Handy–Bessis bounds for a superconducting island with Josephson energy −5 cos φ − 4 sin 2φ

A superconducting island has H = 4n² + V in units of its charging energy e²/2C, with V = −5 cos φ − 4 sin 2φ. The phase φ has period 2π, and n = −i d/dφ counts Cooper pairs, with no cut-off. V has a local minimum of −7.85 at φ ≈ 0.604; a local minimum of −0.969 at φ ≈ −2.06; a local maximum of 0.969 at φ ≈ −1.08; a local maximum of 7.85 at φ ≈ 2.54. Bound the lowest level, E₀.

Bounds, including derived ones, are rounded outwards (lower ones down, upper ones up). Widths come from the printed numbers.

The lowest state has no node, so cₜ = ∫ψ cos tφ dφ and sₜ = ∫ψ sin tφ dφ are the moments of a positive measure. For a test function h, (H − E)h = R with
  R = −4h″ + (−5 cos φ − 4 sin 2φ − E)h.
At E = E₀, ∫Rψ dφ = 0. Taking h = cos tφ and sin tφ gives
  −2.5cₜ₊₁ + [4t² − E]cₜ − 2.5cₜ₋₁ − 2sₜ₊₂ + 2sₜ₋₂ = 0
  2cₜ₊₂ − 2cₜ₋₂ − 2.5sₜ₊₁ + [4t² − E]sₜ − 2.5sₜ₋₁ = 0
With c₀ = 1, in terms of E, c₁, s₁ and c₂,
  s₂ = −0.25E − 1.25c₁
  c₃ = (−5E − 9c₁ − 32s₁ + 8Es₁)/16
  s₃ = −1.25 + 2c₁ − 0.5Ec₁ − s₁ − 1.25c₂
  c₄ = (−9 + 32E − 2E² + 200c₁ − 20Ec₁ − 25c₂)/16
  s₄ = (25E − 35c₁ + 160s₁ − 40Es₁ + 512c₂ − 32Ec₂)/64

Their Toeplitz matrix must be positive. Where that fails, some h has R > 0, which the integral above forbids at E₀. At E = −4.6,
  h = 160 + 100 cos φ + 60 sin φ + cos 2φ + 40 sin 2φ
  h″ = −100 cos φ − 60 sin φ − 4 cos 2φ − 160 sin 2φ
  R = 406 − 62.5 cos φ + 216 sin φ − 229.4 cos 2φ + 34 sin 2φ + 117.5 cos 3φ − 300 sin 3φ + 80 cos 4φ − 2 sin 4φ
R is positive, with minimum 33 at φ ≈ 0.517. As h > 0 too, the local energy E + R/h exceeds E, and E₀ > −4.6 (Barta).
At E = −2.93,
  h = 103 + 87 cos φ + 34 sin φ + 12 cos 2φ + 28 sin 2φ − cos 3φ + 6 sin 3φ − cos 4φ + 0.7 sin 4φ
  h″ = −87 cos φ − 34 sin φ − 48 cos 2φ − 112 sin 2φ + 9 cos 3φ − 54 sin 3φ + 16 cos 4φ − 11.2 sin 4φ
  R = 28.29 − 22.09 cos φ − 10.38 sin φ + 10.76 cos 2φ + 16.04 sin 2φ + 1.57 cos 3φ − 12.17 sin 3φ − 8.43 cos 4φ + 7.851 sin 4φ + 14.5 cos 5φ + 0.25 sin 5φ + 1.4 cos 6φ + 2 sin 6φ
R is positive, with minimum 1.3 at φ ≈ −0.517. Also h > 0, so E₀ > −2.93.
At E = −2.7,
  h = −90 − 86 cos φ − 35.5 sin φ − 11 cos 2φ − 25 sin 2φ + cos 3φ − 6 sin 3φ + cos 4φ − 0.6 sin 4φ
  h″ = 86 cos φ + 35.5 sin φ + 44 cos 2φ + 100 sin 2φ − 9 cos 3φ + 54 sin 3φ − 16 cos 4φ + 9.6 sin 4φ
  R = 22 − 15.7 cos φ − 1.35 sin φ + 8 cos 2φ − 1.75 sin 2φ − 7.3 cos 3φ + 3.8 sin 3φ + 14.2 cos 4φ − 3.02 sin 4φ − 14.5 cos 5φ − 0.5 sin 5φ − 1.2 cos 6φ − 2 sin 6φ
R is positive, with minimum 0.56 at φ ≈ 1.15. Here h < 0, so the local energy E + R/h is below E, and E₀ < −2.7.
The table has the best bounds found as more moments are used, each with an exactly checked h. Diagonalization guides the search for E. The interval's width is relative to the first excitation energy, E₁ − E₀ ≈ 5.76.

moments up to | matrix size | E₀ | width | seconds
harmonic 2 | 3 | [−7.9, 7.9] | 2.7 | 0.02
harmonic 4 | 5 | [−4.1, −0.4] | 0.64 | 0.02
harmonic 6 | 7 | [−2.90, −2.71] | 0.033 | 0.03
harmonic 8 | 9 | [−2.8090, −2.8054] | 6.3×10⁻⁴ | 0.05
harmonic 10 | 11 | [−2.807252, −2.807214] | 6.6×10⁻⁶ | 0.07
harmonic 12 | 13 | [−2.80723280, −2.80723255] | 4.3×10⁻⁸ | 0.1

E₀ is concave in the coefficient of cos φ in V, with slope ⟨cos φ⟩. The same method gives E₀ ≥ −3.0090256 at −5.3 and E₀ ≥ −2.6083487 at −4.7. The chords to E₀ ≤ −2.80723255 at −5 put ⟨cos φ⟩ in [0.6629, 0.6727], and diagonalization gives 0.6680.

Perturbation theory about the free island multiplies its lowest state by 1 + h₁ + h₂ + …, with
  h₁ = 1.25 cos φ + 0.25 sin 2φ
  h₂ = (900 sin φ + 225 cos 2φ + 100 sin 3φ − 9 cos 4φ)/1152
Its energy term vanishes at orders 3 and 5. Its partial sums, of the terms as rounded, compare with the best bounds on E₀ as follows.

order | energy term | sum | (sum − nearer bound)/(E₁ − E₀)
0 and 1 | 0 | 0 | 0.49
2 | −3.625 | −3.625 | −0.14
4 | 23627/18432 ≈ 1.282 | −2.343 | 0.081
6 | ≈ −0.588 | −2.931 | −0.021

Let E* be the lowest level for V = −5 cos φ − 2 sin 2φ. With test functions h,
  R = −4h″ + (−5 cos φ − 2 sin 2φ − E)h
  −2.5cₜ₊₁ + [4t² − E]cₜ − 2.5cₜ₋₁ − sₜ₊₂ + sₜ₋₂ = 0
  cₜ₊₂ − cₜ₋₂ − 2.5sₜ₊₁ + [4t² − E]sₜ − 2.5sₜ₋₁ = 0
  s₂ = −0.5E − 2.5c₁
  c₃ = −1.25E − 5.25c₁ − 4s₁ + Es₁
  s₃ = −2.5 + 4c₁ − Ec₁ − s₁ − 2.5c₂
At E = −3.3,
  h = 23 + 14 cos φ + 4 sin φ + cos 2φ + 4 sin 2φ
  h″ = −14 cos φ − 4 sin φ − 4 cos 2φ − 16 sin 2φ
  R = 36.9 − 19.3 cos φ + 5.2 sin φ − 15.7 cos 2φ + 21.2 sin 2φ + 1.5 cos 3φ − 24 sin 3φ + 4 cos 4φ − sin 4φ
R is positive, with minimum 1.7 at φ ≈ 0.307. Also h > 0, so E* > −3.3.
At E = −1,
  h = −6 − 7 cos φ − sin φ − cos 2φ − sin 2φ
  h″ = 7 cos φ + sin φ + 4 cos 2φ + 4 sin 2φ
  R = 12.5 − 1.5 cos φ + 4.5 sin φ + 0.5 cos 2φ − 2.5 sin 2φ + 1.5 cos 3φ + 9.5 sin 3φ − cos 4φ + sin 4φ
R is positive, with minimum 1.5 at φ ≈ −2.59. Here h changes sign at φ ≈ 2.67 and π. Kept only where h < 0, so that hR < 0, the test function is a trial state of energy below E, so E* < −1.
Moments up to harmonic 12 put E* in [−2.32393389, −2.32393387], and E* − E₀ in [0.48329866, 0.48329893].